Building the Kantorovich potential of three atoms on 11 sites of a simple cubic lattice

A finite lattice model has three atoms, at most one per site. The sites are A (0,0,0), B (0,1,0), C (1,1,0), D (0,1,1), E (1,1,1), F (2,1,1), G (0,2,1), H (1,3,1), J (0,1,2), K (0,2,2), L (0,3,2). The soft-core pair energy 200/(1 + r⁶/8) is rounded to w = 178, 100, 46, 22, 12, 7, 3, 2, 1, 1 at squared distances r² = 1, 2, 3, 4, 5, 6, 8, 9, 11, 13. The mean occupations are ρ = A 0.2, B 0.7, C 0.2, D 0.3, E 0.2, F 0.1, G 0.5, H 0.2, J 0.2, K 0.2, L 0.2. A plan is a mixture of configurations (lists of occupied sites) with these means, and V is the least mean repulsion of any plan. No quantum state with these occupations has less.

The pair energies are
    B   C   D   E   F   G   H   J   K   L
A 178 100 100  46   7  12   1  12   3   1
B     178 178 100  12 100   7  22  12   3
C         100 178 100  46  12  12   7   2
D             178  22 178  12 178 100  12
E                 178 100  22 100  46   7
F                      12  12  12   7   2
G                         100 100 178 100
H                               7  46 100
J                                 178  22
K                                     178

Given any potential u on the sites, call a configuration's repulsion minus its sum of u its net energy. If c is the lowest of the 165 net energies, averaging gives V ≥ c + Σ u_i ρ_i. Start from the Hartree potential Σ_{j≠i} w_ij ρ_j, rounded: u = A 194, B 205, C 250, D 352, E 271, F 85, G 252, H 97, J 186, K 220, L 118. The lowest is CDK, with c = 207 − 250 − 352 − 220 = −615, so V ≥ −615 + 650.8 = 35.8.

If every lowest configuration has at most k atoms in a set S, but ρ(S) > k, raising u on S by δ gains δ(ρ(S) − k), until a fuller configuration ties. Each step scans many sets for an S with a large gain. It lists the configurations that are lowest, then one that ties with them soonest and its present net energy.
1. S = BFGHJKL has ρ = 2.1 but gets 1 from CDK. BFK has 3 there, at 31 − 205 − 85 − 220 = −479, so δ = 136/2 = 68. Now u = (194, 273, 250, 352, 271, 153, 320, 165, 254, 288, 186), c = −683, V ≥ 110.6.
2. S = BDG has ρ = 1.5 but gets 1 from BFK, CDK. BGJ has 2 there, at 222 − 273 − 320 − 254 = −625, so δ = 58. Now u = (194, 331, 250, 410, 271, 153, 378, 165, 254, 288, 186), c = −741, V ≥ 139.6.
3. S = ABCEGHL has ρ = 2.2 but gets at most 2 from BFK, BGJ, CDK. BGL has 3 there, at 203 − 331 − 378 − 186 = −692, so δ = 49. Now u = (243, 380, 299, 410, 320, 153, 427, 214, 254, 288, 235), c = −839, V ≥ 149.4.
4. S = ABCH has ρ = 1.3 but gets 1 from BGJ, BGL. BHK has 2 there, at 65 − 380 − 214 − 288 = −817, so δ = 22. Now u = (265, 402, 321, 410, 320, 153, 427, 236, 254, 288, 235), c = −861, V ≥ 156.
5. S = ABCDE has ρ = 1.6 but gets 1 from BGJ, BGL, BHK. ACG has 2 there, at 158 − 265 − 321 − 427 = −855, so δ = 6. Now u = (271, 408, 327, 416, 326, 153, 427, 236, 254, 288, 235), c = −867, V ≥ 159.6.
6. S = DEF has ρ = 0.6 but gets none from ACG, BGJ, BGL, BHK. AEG has 1 there, at 158 − 271 − 326 − 427 = −866, so δ = 1. Now u = (271, 408, 327, 417, 327, 154, 427, 236, 254, 288, 235), c = −867, V ≥ 160.2.
7. S = BCEF has ρ = 1.2 but gets 1 from ACG, AEG, BDL, BGJ, BGL, BHK. BEK has 2 there, at 158 − 408 − 327 − 288 = −865, so δ = 2. Now u = (271, 410, 329, 417, 329, 156, 427, 236, 254, 288, 235), c = −869, V ≥ 160.6.
8. S = CDEFHJ has ρ = 1.2 but gets at most 1 from ACG, AEG, BDL, BEK, BFG, BGJ, BGL, BHK. CDL has 2 there, at 114 − 329 − 417 − 235 = −867, so δ = 2. Now u = (271, 410, 331, 419, 331, 158, 427, 238, 256, 288, 235), c = −871, V ≥ 161.
9. S = BCDEGH has ρ = 2.1 but gets 2 from ACG, AEG, BDL, BEK, BFG, BGJ, BHK, CDL. BDH has 3 there, at 197 − 410 − 419 − 238 = −870, so δ = 1. Now u = (271, 411, 332, 420, 332, 158, 428, 239, 256, 288, 235), c = −873, V ≥ 161.1.

The lowest configurations can now be mixed into ρ, and such a plan attains the bound:
probability | configuration | repulsion | sum of u
0.2 | BGJ | 100 + 22 + 100 = 222 | 1095
0.1 | ACG | 100 + 12 + 46 = 158 | 1031
0.1 | AEG | 46 + 12 + 100 = 158 | 1031
0.1 | BDH | 178 + 7 + 12 = 197 | 1070
0.1 | BDL | 178 + 3 + 12 = 193 | 1066
0.1 | BEK | 100 + 12 + 46 = 158 | 1031
0.1 | BFG | 12 + 100 + 12 = 124 | 997
0.1 | BHK | 7 + 12 + 46 = 65 | 938
0.1 | CDL | 100 + 2 + 12 = 114 | 987
Hence V = 0.2·222 + 0.1·158 + 0.1·158 + 0.1·197 + 0.1·193 + 0.1·158 + 0.1·124 + 0.1·65 + 0.1·114 = 161.1, which is 164.04 below the mean field, Σ_{i<j} w_ij ρ_i ρ_j = 325.14. Relative to that 164.04, the gap was 76% initially, 13% after step 2, 0.91% after step 5, 0.30% after step 7 and 0.061% after step 8.

An error in the potential leaves the bound valid, at this price:
change | a lowest configuration | change in c | change in Σ u_i ρ_i | loss
u_B + 5 | BDH | −5 | 3.5 | 1.5
u_B − 5 | ACG | 0 | −3.5 | 3.5
u_D + 5 | BDH | −5 | 1.5 | 3.5
u_D − 5 | ACG | 0 | −1.5 | 1.5
u_C + 5 | ACG | −5 | 1 | 4
u_C − 5 | AEG | 0 | −1 | 1
u_H + 5 | BDH | −5 | 1 | 4
u_H − 5 | ACG | 0 | −1 | 1